Rydberg blockade on a 16-site patch of the square lattice, at detuning Δ = −1

16 atoms sit on a square grid of spacing 1:
  1  2  3  4
  5  6  7  8
  9 10 11 12
 13 14 15 16
A radius of 2.1 blockades 58 pairs. No such pair may be doubly excited. In units of half the Rabi frequency, H = −Σ σˣᵢ − Δk on the allowed configurations, where k counts excited atoms and Δ = −1. Bound the lowest energy E₀.

Bounds, including those on Hψ/ψ, ⟨k⟩ and the cliques' levels, are rounded outwards (lower ones down, upper ones up). Widths come from the printed bounds.

Keeping the blockade only inside the cliques {1,2,5,6}, {3,4,7,8}, {9,10,13,14}, {11,12,15,16} enlarges the space, which can only lower the energy. Each clique is then a superatom whose drive grows as √size, with lowest level −(−1 + √(1 + 4×4))/2 > −1.562, so E₀ ≥ −4×1.562 = −6.248.

Off-diagonal elements are ≤ 0, so E₀ ≥ min Hψ/ψ for any ψ > 0 (Barta). The N(k) configurations with k excitations leave at most F(k) atoms free to be excited. Take ψ = 0.39ᵏ. Then Hψ/ψ (last column) is lowest for an excited set that leaves the most free:
k | N | such a set | its free atoms | F | −k/0.39 + k − 0.39F ≥
0 | 1 | {} | {1…16} | 16 | −6.24
1 | 16 | {1} | {4,7,8,10…16} | 10 | −5.47
2 | 62 | {1,4} | {10,11,13,14,15,16} | 6 | −5.47
3 | 60 | {1,4,13} | {11,16} | 2 | −5.48
4 | 7 | {1,4,10,16} | {} | 0 | −6.26
So this ψ gives E₀ ≥ −6.26. From above, ψ = 0.35ᵏ weights the rows by N×0.1225ᵏ ≈ 1, 1.96, 0.930, 0.110, 0.00158. The unrounded weights give ⟨k⟩ ≥ 1.038, so E₀ ≤ −(−1 + 2/0.35)⟨k⟩ ≤ −4.89.

Now let ψ be any function of k. Barta gives E₀ ≥ −5.62 if every ratio r(k) = ψ(k+1)/ψ(k) has F(k)r(k) ≤ 5.62 + k − k/r(k−1). Rounding each down:
  r(0) = 5.62/16 → 0.3512
  r(1) = (5.62 + 1 − 1/0.3512)/10 → 0.3772
  r(2) = (5.62 + 2 − 2/0.3772)/6 → 0.3862
  r(3) = (5.62 + 3 − 3/0.3862)/2 → 0.426
and finally 5.62 + 4 − 4/0.426 ≈ 0.23 ≥ 0. This is a tridiagonal eigenproblem with squared off-diagonals (k+1)F(k) = 16, 20, 18, 8. Rayleigh's upper bound replaces F(k) by its mean (k+1)N(k+1)/N(k), giving 16, 2²×62/16 ≈ 15.5, 3²×60/62 ≈ 8.71, 4²×7/60 ≈ 1.87.

Or each excited atom brings its own factor:
atoms | neighbours | factor | true occupation ≈
1, 4, 13, 16 | 1: {2,3,5,6,9} | 0.47 | 0.10
2, 3, 5, 8, 9, 12, 14, 15 | 2: {1,3…7,10} | 0.4 | 0.06
6, 7, 10, 11 | 6: {1,2,3,5,7…11,14} | 0.27 | 0.04
Of the 146 configurations, none is worse than the first of these three:
  none excited, all free: −4×0.47 − 8×0.4 − 4×0.27 ≥ −6.160
  {1,4,11,13} excited, none free: 4 − 3/0.47 − 1/0.27 ≥ −6.087
  {3,5,12,14} excited, none free: 4 − 4/0.4 ≥ −6.000
So E₀ ≥ −6.160, against −6.26 with one factor.

Barta's and Rayleigh's bounds, each optimized separately, with parameters counted after symmetry and widths relative to the 4.9782 that driving provably gains:
  ψ(k), from the two tridiagonal eigenvalues (4 parameters): [−5.6177, −4.9240], 14%
  a factor per excited atom (3 parameters): [−6.1152, −4.9635], 23%
  × a function of k (6 parameters): [−5.1512, −4.9713], 3.6%
  × a factor per free atom (9 parameters): [−5.0027, −4.9780], 0.50%
  × pair factors at distance 2 in the blockade graph (17 parameters): [−4.9879, −4.9781], 0.20%
  eigenvector (all 146 configurations): [−4.9783, −4.9782]

Eigenvectors also give E₀ ≥ −4.7346 at Δ = −1.25 and −5.2414 at −0.75. By concavity in Δ, the ground state's ⟨k⟩ lies between 4(4.9782 − 4.7346) = 0.9744 and 4(5.2414 − 4.9782) = 1.0528.